Ground state of 25 particles with the Riesz repulsion 1/r² in a 2D quartic trap

25 identical classical particles move in 2 dimensions, each with the energy U = ρ⁴/4 at distance ρ from the centre. Each of the 300 pairs adds v = 1/r², with r the straight-line distance. Enclose the lowest energy E₀ over all configurations.

Bounds are rounded outwards (lower ones down, upper ones up). Gaps come from the printed bounds.

The tangent in r² at r = 2.17 gives v ≥ 0.42472 − 0.045099r² (rounded outwards). As Σ_pairs r² ≤ 25 Σρ², each particle is left with U − 1.127475ρ² ≥ −1.2712, and E₀ ≥ 95.6. A regular 25-gon at ρ = 1.93 has the distances 0.484, 0.96, 1.421, 1.86, 2.269, 2.642, 2.974, 3.259, 3.493, 3.671, 3.792, 3.852. Unrounded, they give v = 4.27, 1.09, 0.495, 0.289, 0.194, 0.143, 0.113, 0.0941, 0.0820, 0.0742, 0.0696, 0.0674, with U = 3.4687, so E₀ ≤ 261.3.

The best of 600 numerical descents (one mirror line), with its particles grouped by ρ, and with distances and energies from the unrounded positions:
particles | ρ | azimuths φ (°) | nearest r | ΣU | Σv within
3 | 0.5 to 0.51 | 58 180 302 | 0.81 to 0.83 | 0.050 | 3.882
8 | 1.14 to 1.3 | 22 70 114 157 203 246 290 338 | 0.79 to 0.87 | 4.651 | 13.851
14 | 1.95 to 2.06 | 0 26 50 78 103 129 154 180 206 231 257 282 310 334 | 0.79 to 0.91 | 55.884 | 28.399
Pairs between rows add 18.703 (1 with 2), 11.269 (1 with 3), 45.068 (2 with 3). The total, verified and rounded up, gives E₀ ≤ 181.76.

Let K(x, x′) = Σ_m K_m(ρ, ρ′) cos m(φ − φ′). If each K_m is a positive semidefinite form in a few functions of ρ, then Σ_ij K, with i = j included, is a sum of squares. Subtracting it and sharing the one-body terms among the pairs gives E₀ ≥ 300 min [v − 2K(x, x′) + W(x) + W(x′)] with W = [U − K(x, x)]/24. With functions adapted to the trial configuration above, a semidefinite program picks K at sampled positions, and the minimum is then bounded rigorously on small cells, and far out by the growth of U. Its dual, the relaxed optimum, is a pair distribution that no configuration need have. The table gives its (uncertified) particle count and mean ρ in zones cut midway between the rows above. Gaps are relative to 25a|v′(a)| = 73.6, with a = 0.824 the median nearest distance.
functions for m = 0, 1, … | relaxed optimum | lower bound | gap | seconds
4 2 1 1 1 | 0.53 at 0.58, 18.52 at 1.31, 5.95 at 2.05 | 145.7 | 49% | 5.7
4 3 2 2 2 1 1 1 | 4.71 at 0.64, 5.21 at 1.56, 15.08 at 1.82 | 165.0 | 23% | 6.5
6 5 4 4 3 3 2 2 1 1 1 | 1.7 at 0.35, 7.68 at 1.09, 15.62 at 1.94 | 178.92 | 3.9% | 7.2
8 7 6 6 5 5 4 4 3 3 2 2 2 1 1 1 1 | 2.82 at 0.52, 8.29 at 1.23, 13.89 at 2 | 181.18 | 0.79% | 20
11 9 8 8 8 7 7 6 6 5 5 4 4 4 3 3 2 2 2 2 1 1 1 | 2.52 at 0.47, 8.48 at 1.22, 14 at 2 | 181.37 | 0.53% | 36

A harmonic costs nothing on a thin ring where its own sum vanishes. On the trial's largest row, the unrounded angles give Σ_ij cos m(φ − φ′) = 0.0007, 0.002, 0.02, 3×10⁻⁶, 0.01, 0.1, 0.0002, 0.16, 0.05, 0.0008, 0.17, 0.05, 0.14, 193.64 for m = 1 to 14. Of the best kernel's gap of 0.39 (with shares from unrounded values), 21% is the trial's Σ_ij K, led by m = 0 (6%) and m = 8 (4%). Passing from sampled positions to whole cells loses 44%, and the rest is pairs above the minimum.

The number n of particles with ρ < 0.8125 is 3 in the trial and 2.52 in the best kernel's relaxed optimum. Once n is fixed, pairs with two, one or no particles there can have separate minima. For n = 3 a new kernel gives 3 × 0.62224 + 66 × 0.60762 + 231 × 0.60366 ≥ 181.41. One more kernel is made for n = 0 to 2 together and one for n = 4 to 25 together (98 s in all), and each n takes the best bound from any kernel, the earlier ones included:
n | E, at least
0 | 181.84
1 | 181.65
2 | 181.44
3 | 181.41
4 | 181.65
5 | 182.00
6 to 25 | 182.37
Bounds above 181.76 rule out all but n = 1 to 4 for a ground state. In all, 181.41 ≤ E₀ ≤ 181.76, a gap of 0.48% against the tangent's 117%.